First hole band in a continuum model of twisted bilayer WSe₂ at 3°, with a 40 meV bias

Take a moiré period of 6.3 nm and a mass of 0.43 mₑ, rounded so that a wave p = (h, j), in reciprocal vectors 60° apart, costs 118|p|² = 118(h² + hj + j²) meV. Summing over g = (1, 0), (−1, 1), (0, −1), and with illustrative couplings, one valley's holes see −42 Σ cos(g·r + 50°) + 20 in layer 1 and −42 Σ cos(g·r − 50°) − 20 in layer 2. Tunnelling out of layer 2 multiplies by −13 Σ exp(iq·r), over q = (−1/3, −1/3), (2/3, −1/3), (−1/3, 2/3). Bloch vector k has p = k + G + K in layer 1 and k + G − K in layer 2, with K = (1/3, 1/3). G is any reciprocal vector. With bands E₁(k) ≤ E₂(k) ≤ …, bound the first one's width W and the gap Δ = min E₂ − max E₁, and test whether the band is topological.

Bounds not marked as approximate are rounded outwards (lower ones down, upper ones up), scaled squared distances up and margins down. Percentages and bounds on W and Δ come from the printed numbers.

The potential is at least −101 and the tunnelling at most 39 in norm, so H ≥ 118|p|² − 140. Using that on the waves beyond a cutoff, in the Schur complement, gives a lower matrix to set against Ritz's. At Γ and ±K, combine each wave with its turns by 120°, which takes (1, 0) to (−1, 1), and by 240°, weighted by 1, ωᵐ and ω²ᵐ, with ω = exp(2πi/3). H conserves this rotation index m, and the waves with |p|² ≤ 1/3 give these small matrices:

k | m | layer: diagonal entry | size of coupling | lowest level ≤ | with more waves
Γ | 0 | 1: 118/3 + 20 − 42 cos 50° ≈ 32.34; 2: 118/3 − 20 − 42 cos 50° ≈ −7.66 | 26 | −20.4 | [−32.2, −32.1]
Γ | 1 | 1: 118/3 + 20 − 42 cos 170° ≈ 100.70; 2: 118/3 − 20 − 42 cos 170° ≈ 60.70 | 13 | 56.9 | [31.5, 31.6]
Γ | 2 | 1: 118/3 + 20 − 42 cos 290° ≈ 44.97; 2: 118/3 − 20 − 42 cos 290° ≈ 4.97 | 13 | 1.2 | [−3.3, −3.2]
K | 0 | 1: 118/3 + 20 − 42 cos 50° ≈ 32.34; 2: −20 | 13√3 | −28.3 | [−46.7, −46.6]
K | 1 | 1: 118/3 + 20 − 42 cos 290° ≈ 44.97 | – | 45.0 | [34.7, 34.8]
K | 2 | 1: 118/3 + 20 − 42 cos 170° ≈ 100.70 | – | 100.7 | [54.7, 54.8]
−K | 0 | 1: 20; 2: 118/3 − 20 − 42 cos 50° ≈ −7.66 | 13√3 | −20.2 | [−35.7, −35.6]
−K | 1 | 2: 118/3 − 20 − 42 cos 290° ≈ 4.97 | – | 5.0 | [−1.8, −1.7]
−K | 2 | 2: 118/3 − 20 − 42 cos 170° ≈ 60.70 | – | 60.7 | [34.7, 34.8]

In the whole zone |k| ≤ 1/√3, and one lower matrix serves for all levels below 27 if the omitted waves lie higher:

waves | omitted waves at least | upper − lower for E₁ and E₂ at the corners
24 | 118(√(13/3) − 1/√3)² − 140 ≈ 127 | up to about 3.7
42 | 118(√(19/3) − 1/√3)² − 140 ≈ 304 | up to about 0.20
72 | 118(√(31/3) − 1/√3)² − 140 ≈ 681 | up to about 0.00060

The rotations and a mirror with complex conjugation leave 1/6 of the zone, a triangle with corners Γ = (0, 0), K′ = (2/3, −1/3) and K = (1/3, 1/3) (K′ is equivalent to −K). Cut it into cells, and let μ ≤ E₁ be the lower matrix's least eigenvalue. For any point c, μ − 118|k − c|² is concave in k, so its least value at the corners bounds the whole cell. With rounded entries, four triangles give E₁ ≥ −49.9:

corners | μ there | c | 118 × squared distance to c | least difference
Γ, (1/3, −1/6), (1/6, 1/6) | −32.2, −35.8, −40.6 | (0.21, 0.08) | 8.0, 5.4, 0.7 | −41.3
(1/6, 1/6), (1/3, −1/6), K | −40.6, −35.8, −46.7 | (0.33, 0.18) | 3.5, 14.1, 2.9 | −49.9
(1/3, −1/6), (1/2, 0), K | −35.8, −41.3, −46.7 | (0.33, 0.18) | 14.1, 3.7, 2.9 | −49.9
(1/3, −1/6), K′, (1/2, 0) | −35.8, −35.7, −41.3 | (0.5, −0.07) | 6.3, 6.3, 0.6 | −42.1

From above, freeze each cell's lowest state at its centre. Its energy is convex in k, so the corners prove E₁ ≤ −26.4:

corners | frozen state's energy there
Γ, (1/3, −1/6), (1/6, 1/6) | −27.0, −32.0, −35.9
(1/6, 1/6), (1/3, −1/6), K | −40.0, −26.4, −43.0
(1/3, −1/6), (1/2, 0), K | −26.9, −40.6, −42.5
(1/3, −1/6), K′, (1/2, 0) | −32.8, −31.2, −36.6

E₂ is bounded from below like E₁, after adding to the lower matrix a large multiple of the projector on the centre's lowest state, which has rank one. Conversely, E₁ ≤ −46.696 at K, E₁ ≥ −32.102 at Γ and E₂ ≤ −3.215 at Γ, so Δ ≤ 28.887 and W ≥ 14.594. The slack is the distance to that, as a share of it. Now bisect the worst cell repeatedly, each half keeping its parent's bound if that is better. Here the corner values and distances aren't rounded.

triangles, at most | min E₁ ≥ | max E₁ ≤ | min E₂ ≥ | W ≤ | slack | time
4 | −49.7 | −26.4 | −8.3 | 23.3 | 60% | 0.2 s
16 | −46.72 | −31.80 | −3.82 | 14.92 | 2.2% | 0.7 s
64 | −46.711 | −32.101 | −3.216 | 14.610 | 0.11% | 2.2 s

So 14.594 ≤ W ≤ 14.610 and 28.885 ≤ Δ ≤ 28.887 meV. The band is isolated, with Δ/W ≥ 1.9, and has m = 0, 0 and 0 at Γ, K and −K. Up to sign, their sum is the Chern number modulo 3, so that is a multiple of 3, perhaps zero.

As the tunnelling varies from its 13 meV, these are the lowest state's m and the least margin by which it lies below the next:

tunnelling | Γ | K | −K
2 | 0, by 16 | 0, by 61 | 0, by 17
5 | 0, by 18 | 0, by 62 | 0, by 20
12 | 0, by 27 | 0, by 70 | 0, by 32
30 | 0, by 52 | 0, by 92 | 0, by 61